11 to 44 fermions held together by a power-law potential

N identical fermions move in the three-dimensional continuum at zero total momentum, with H = Σpᵢ²/2m + Σv(rᵢⱼ) over all pairs and v(r) = r⁶. Units are ħ = m = 1. They have four spin states. Bound the bottom E of the spectrum when these hold 3 + 3 + 3 + 2, 5 + 5 + 5 + 3, 7 + 7 + 3 + 2 or 20 + 13 + 8 + 3 particles.

Bounds are rounded outwards (lower ones down, upper ones up), with each boson energy in the summary rounded up. Gaps come from the printed numbers.

Pairs. At zero total momentum H is the sum over pairs of ap² + v with a = 2/N (Hall–Post), so an even pair is above that operator's lowest even level, and an odd pair above its lowest odd one. Even pairs outnumber odd ones by at most Σ(column − row) over the Young diagram whose columns are the spin populations.
Stars. H is also half the sum, over each choice of a central particle, of the others moving independently around it in ap² + v with a = 1/(N − 1) (Lévy-Leblond). They must fill its levels by Pauli's rule. Let Fₙ be the sum of the lowest n states; labels such as 1p count the levels within a partial wave. A spin state with n particles then contributes [(N − n)Fₙ + nFₙ₋₁]/2.
Upper bounds come from determinants of oscillator orbitals, the lowest being exp(−r²/2s), filled in the order x, y, z, xx, xy, xz, yy, …. With Q quanta, their internal kinetic energy is (Q + (3/2)(N − 1))/2s, and their potential energy is a sum of Talmi integrals Iₖ, the means of v in the densities r²ᵏ exp(−r²/2s). As v is convex in r², any tangent α + λr² lies below it, and that solvable problem bounds E from the same side (envelope theory).

N = 3 + 3 + 3 + 2. At a = 2/11 the even and odd levels are at least 1.208 and 2.357. The diagram gives 5, so at least 25 of the 55 pairs are odd, and E ≥ 30 × 1.208 + 25 × 2.357 ≥ 95.1. At a = 1/10 the lowest states are at or above 0.771 (1s) and 1.505 (1p ×3), so E ≥ 12 F₃ + 9 F₂ + F₁ = 12 × 3.781 + 9 × 2.276 + 1 × 0.771 ≥ 66.6. The determinant has Q = 7 and ⟨H⟩ = 11/s + (51/2)I₀ + (41/2)I₁ + 9I₂. At s = 0.124, I₀, I₁, … ≈ 0.2002, 0.6006, 1.321, so ⟨H⟩ ≈ 88.71 + 29.31 and E ≤ 118.1. The tangent at r = 0.859 has α ≈ −0.8035 and λ ≈ 1.633, so E ≥ 55α + 22√(22λ) ≥ 87.6.

N = 5 + 5 + 5 + 3. At a = 1/9 the even and odd levels are at least 0.834 and 1.629. The diagram gives −9, so at least 81 of the 153 pairs are odd, and E ≥ 72 × 0.834 + 81 × 1.629 ≥ 191.9. At a = 1/17 the lowest states are at or above 0.518 (1s), 1.011 (1p ×3) and 1.595 (1d ×5), so E ≥ 19.5 F₅ + 7.5 F₄ + 7.5 F₃ + 1.5 F₂ = 19.5 × 5.146 + 7.5 × 3.551 + 7.5 × 2.540 + 1.5 × 1.529 ≥ 148.3. The determinant has Q = 17 and ⟨H⟩ = 21.25/s + (3411/64)I₀ + (1071/16)I₁ + (549/32)I₂ + (171/16)I₃ + (315/64)I₄. At s = 0.103, I₀, I₁, … ≈ 0.1147, 0.3442, 0.7573, 1.406, 2.344, so ⟨H⟩ ≈ 206.31 + 68.71 and E ≤ 275.1. The tangent at r = 0.833 has α ≈ −0.66819 and λ ≈ 1.4444, so E ≥ 153α + 42.5√(36λ) ≥ 204.2.

N = 7 + 7 + 3 + 2. At a = 2/19 the even and odd levels are at least 0.801 and 1.564. The diagram gives −27, so at least 99 of the 171 pairs are odd, and E ≥ 72 × 0.801 + 99 × 1.564 ≥ 212.5. At a = 1/18 the lowest states are at or above 0.496 (1s), 0.968 (1p ×3) and 1.528 (1d ×5), so E ≥ 12 F₇ + 7 F₆ + 8 F₃ + 10 F₂ + F₁ = 12 × 7.984 + 7 × 6.456 + 8 × 2.432 + 10 × 1.464 + 1 × 0.496 ≥ 175.5. The determinant has Q = 21 and ⟨H⟩ = 24/s + (3281/64)I₀ + (1259/16)I₁ + (235/32)I₂ + (459/16)I₃ + (321/64)I₄. At s = 0.0991, I₀, I₁, … ≈ 0.1022, 0.3066, 0.6745, 1.253, 2.088, so ⟨H⟩ ≈ 242.2 + 80.7 and E ≤ 322.9. The tangent at r = 0.842 has α ≈ −0.7127 and λ ≈ 1.508, so E ≥ 171α + 48√(38λ) ≥ 241.4.

N = 20 + 13 + 8 + 3. At a = 1/22 the even and odd levels are at least 0.4271 and 0.8333. The diagram gives −261, so on average at least 603.5 of the 946 pairs are odd, and E ≥ 342.5 × 0.4271 + 603.5 × 0.8333 ≥ 649.1. At a = 1/43 the lowest states are at or above 0.2583 (1s), 0.5041 (1p ×3), 0.7952 (1d ×5), 0.8894 (2s), 1.1257 (1f ×7) and 1.2666 (2p ×3), so E ≥ 12 F₂₀ + 10 F₁₉ + 15.5 F₁₃ + 6.5 F₁₂ + 18 F₈ + 4 F₇ + 20.5 F₃ + 1.5 F₂ = 12 × 18.3157 + 10 × 17.0491 + 15.5 × 10.0131 + 6.5 × 8.8874 + 18 × 4.9514 + 4 × 4.1562 + 20.5 × 1.2665 + 1.5 × 0.7624 ≥ 736.1. The determinant has Q = 82 and ⟨H⟩ ≈ 73.25/s + (9.191×10⁵) s³. At s = 0.0718, ⟨H⟩ ≈ 1020.2 + 340.2 and E ≤ 1360.4. The tangent at r = 0.805 has α ≈ −0.54426 and λ ≈ 1.2598, so E ≥ 946α + 146.5√(88λ) ≥ 1027.6.

Summary. The first bound puts every pair in the even level. The gap is between the best lower bound and the upper one, relative to the trial state's kinetic energy.
N | no Pauli rule | parity | stars | envelope | upper bound | gap
3 + 3 + 3 + 2 | 66.4 | 95.1 | 66.6 | 87.6 | 118.1 | 26% (parity)
5 + 5 + 5 + 3 | 127.6 | 191.9 | 148.3 | 204.2 | 275.1 | 34% (envelope)
7 + 7 + 3 + 2 | 136.9 | 212.5 | 175.5 | 241.4 | 322.9 | 34% (envelope)
20 + 13 + 8 + 3 | 404.0 | 649.1 | 736.1 | 1027.6 | 1360.4 | 33% (envelope)
Subtracting the energy of a Gaussian state of as many bosons proves that antisymmetry costs at least 95.1 − 69.4 = 25.7 for N = 11, 204.2 − 133.4 = 70.8 for N = 18, 241.4 − 143.1 = 98.3 for N = 19 and 1027.6 − 421.6 = 606.0 for N = 44.